A moment hierarchy for Ni₁₀Gd₂ as a pair of 6-rings joined by one bond

Sites 1, 2, 3, 5…9, 11, 12 are Ni²⁺ (s = 1); sites 4, 10 are Gd³⁺ (s = 7/2). H = Σ J Sᵢ·Sⱼ over 13 bonds (model values, cm⁻¹):
J = 4 on 1–2, 1–6, 2–3, 5–6, 7–8, 7–12, 8–9, 11–12
J = −4 on 1–7
J = −2 on 3–4, 4–5, 9–10, 10–11
It has 3,779,136 states and 8 site symmetries. Enclose its ground-state energy E₀.

Bounds, including those in the coupled state's steps, are rounded outwards (lower ones down, upper ones up). Gaps and percentages come from the printed bounds.

Luttinger–Tisza. As a matrix, J + diag(μ) ⪰ 0 for μ = 12 on {1,7}, 8 on {2,6,8,12}, 9.61 on {3,5,9,11} and 1.43 on {4,10}. Then H + ½Σ μSᵢ² is a sum of squares, and E₀ ≥ −½Σ μ s(s+1) = −½(2×12×2 + 4×8×2 + 4×9.61×2 + 2×1.43×15.75) ≥ −116.963. With s² instead, unentangled states have ⟨H⟩ ≥ −64.738.

Or split H into solvable pieces and their symmetry images, and add up the minima. S(A) sums the spins on the sites A:
  4 S₂·S(1,3) ≥ −4×1×(2 + 1) = −12; likewise S₆·S(1,5), S₈·S(7,9) and S₁₂·S(7,11)
  −4 S₁·S₇ ≥ −4×1×1 = −4
  −2 S₃·S₄ ≥ −2×1×(7/2) = −7; likewise S₄·S₅, S₉·S₁₀ and S₁₀·S₁₁
So E₀ ≥ −4×12 − 4 − 4×7 = −80. Luttinger–Tisza's optimum would make −2 S₃·S₄ ≈ −11.2, below its minimum.

From above, couple spins of sizes a and b to c (a ⊗ b → c), step by step. In a coupled state Sᵢ acts as gᵢS(A) (projection theorem), with g = 1 at first. Joining A to B adds the energy K times the product S(A)·S(B), where K = Σ J gᵢgⱼ over the bonds between them:
  Align S(1,3,4) to 11/2: g = 2/11 for s = 1 and 7/11 for s = 7/2, inner bonds −2×3.5 = −7.
  Align S(7,9,10) to 11/2: g = 2/11 for s = 1 and 7/11 for s = 7/2, inner bonds −2×3.5 = −7.
  S(1,3,4) with S₂, 11/2 ⊗ 1 → 9/2: product (24.75 − 35.75 − 2)/2 = −6.5, K = 2×4×(2/11) = 16/11, energy −104/11; g scales by (35.75 − 6.5)/24.75 = 13/11 and −2/11.
  S(1,2,3,4) with S₅, 9/2 ⊗ 1 → 11/2: product (35.75 − 24.75 − 2)/2 = 4.5, K = −2×(91/121) = −182/121, energy −819/121; g scales by (24.75 + 4.5)/35.75 = 9/11 and 2/11.
  S(7,9,10) with S₈, 11/2 ⊗ 1 → 9/2: product (24.75 − 35.75 − 2)/2 = −6.5, K = 2×4×(2/11) = 16/11, energy −104/11; g scales by (35.75 − 6.5)/24.75 = 13/11 and −2/11.
  S(7,8,9,10) with S₁₁, 9/2 ⊗ 1 → 11/2: product (35.75 − 24.75 − 2)/2 = 4.5, K = −2×(91/121) = −182/121, energy −819/121; g scales by (24.75 + 4.5)/35.75 = 9/11 and 2/11.
  S(7…11) with S₁₂, 11/2 ⊗ 1 → 9/2: product (24.75 − 35.75 − 2)/2 = −6.5, K = 4×(234/1331) + 4×(2/11) = 1904/1331, energy < −9.2982; g scales by (35.75 − 6.5)/24.75 = 13/11 and −2/11.
  S(1…5) with S₆, 11/2 ⊗ 1 → 9/2: product (24.75 − 35.75 − 2)/2 = −6.5, K = 4×(234/1331) + 4×(2/11) = 1904/1331, energy < −9.2982; g scales by (35.75 − 6.5)/24.75 = 13/11 and −2/11.
  S(1…6) with S(7…12), 9/2 ⊗ 9/2 → 9: product (90 − 24.75 − 24.75)/2 = 20.25, K = −4×(3042/14641)×(3042/14641) < −0.172677, energy < −3.4967.
So E₀ ≤ −2×7 − 2×104/11 − 2×819/121 − 2×9.2982 − 3.4967 < −68.539, with S = 9.

Matrix-product states of spin 9 keeping 10, 30 and 65 multiplets (0.6 s) certify E₀ ≤ −73.424, −73.429 and −73.429. From below, minimize ⟨H⟩ over moments that obey ⟨O†O⟩ ≥ 0 for O in a growing span of operators, and two commutator conditions that any ground state meets. Quadratics are Sᵢ·Sⱼ, Sᵢ×Sⱼ and the symmetric traceless tensors SᵢᵃSⱼᵇ (also with i = j). Gaps are relative to the best trial energy, −73.429:
  the identity and the 12 spins, which is Luttinger–Tisza with the best μ (19 moments, <0.1 s): E₀ ≥ −116.900, gap 59%
  + quadratics on the 13 bonds (109 moments, <0.1 s): E₀ ≥ −75.313, gap 2.6%
  + quadratics on 29 pairs within distance 2 (253 moments, <0.1 s): E₀ ≥ −74.164, gap 1.0%
  + quadratics on all 66 pairs (441 moments, 0.3 s): E₀ ≥ −73.890, gap 0.63%
  + ⟨[H, Sᵢ·Sⱼ×Sₖ]⟩ = 0 (441 moments, 0.3 s): E₀ ≥ −73.856, gap 0.58%
  + ⟨[O†, [H, O]]⟩ ≥ 0 (441 moments, 0.9 s): E₀ ≥ −73.767, gap 0.46%
  + Sᵢ(Sⱼ·Sₖ) and Sᵢ·Sⱼ×Sₖ on connected sites (848 moments, 0.9 s): E₀ ≥ −73.470, gap 0.056%
So −6.1225 ≤ E₀/12 ≤ −6.1190. Entanglement gains at least −64.738 + 73.429 = 8.691 cm⁻¹, and the enclosure's width, 0.041, is 0.47% of that.

The quadratics gain 43.01 in reaching −73.890. That bound falls to −77.314 (8% of the gain lost) without Sᵢ·Sⱼ, falls to −92.040 (42% of the gain lost) without Sᵢ×Sⱼ and falls to −73.897 (under 1% of the gain lost) without the tensors.

Uncertified mean ⟨Sᵢ·Sⱼ⟩ in the last relaxation (trial state in brackets), for 33 of the 66 pairs:
  distance 1: −1.34 (−1.34) on 4 pairs like 1–2, 0.81 (0.81) on 1–7, −1.40 (−1.40) on 4 pairs like 2–3, 3.30 (3.30) on 4 pairs like 3–4
  distance 2: 0.93 (0.93) on 4 pairs like 1–3, −0.81 (−0.81) on 4 pairs like 1–8, −3.24 (−3.25) on 4 pairs like 2–4
  distance 3: 3.04 (3.04) on 2 pairs like 1–4
  distance 4: 2.84 (2.85) on 2 pairs like 1–10
  distance 5: −2.76 (−2.76) on 4 pairs like 2–10
The pieces' gap of 8.9% arises as the trial state's unrounded correlations give 4 S₂·S(1,3) ≈ −11.0 against −12, −4 S₁·S₇ ≈ −3.22 against −4 and −2 S₃·S₄ ≈ −6.60 against −7.

With ⟨H⟩ at most the trial energy, quadratics and commutators certify that in any ground state ⟨Sᵢ·Sⱼ⟩, averaged over the 4 pairs like 3–4, is in [3.22, 3.34], out of [−4.5, 3.5]. Likewise 71.3 ≤ S(S+1) ≤ 91.9, so the total spin is between 8 and 9. As no loop is frustrated, Lieb–Mattis does better, and gives exactly 9.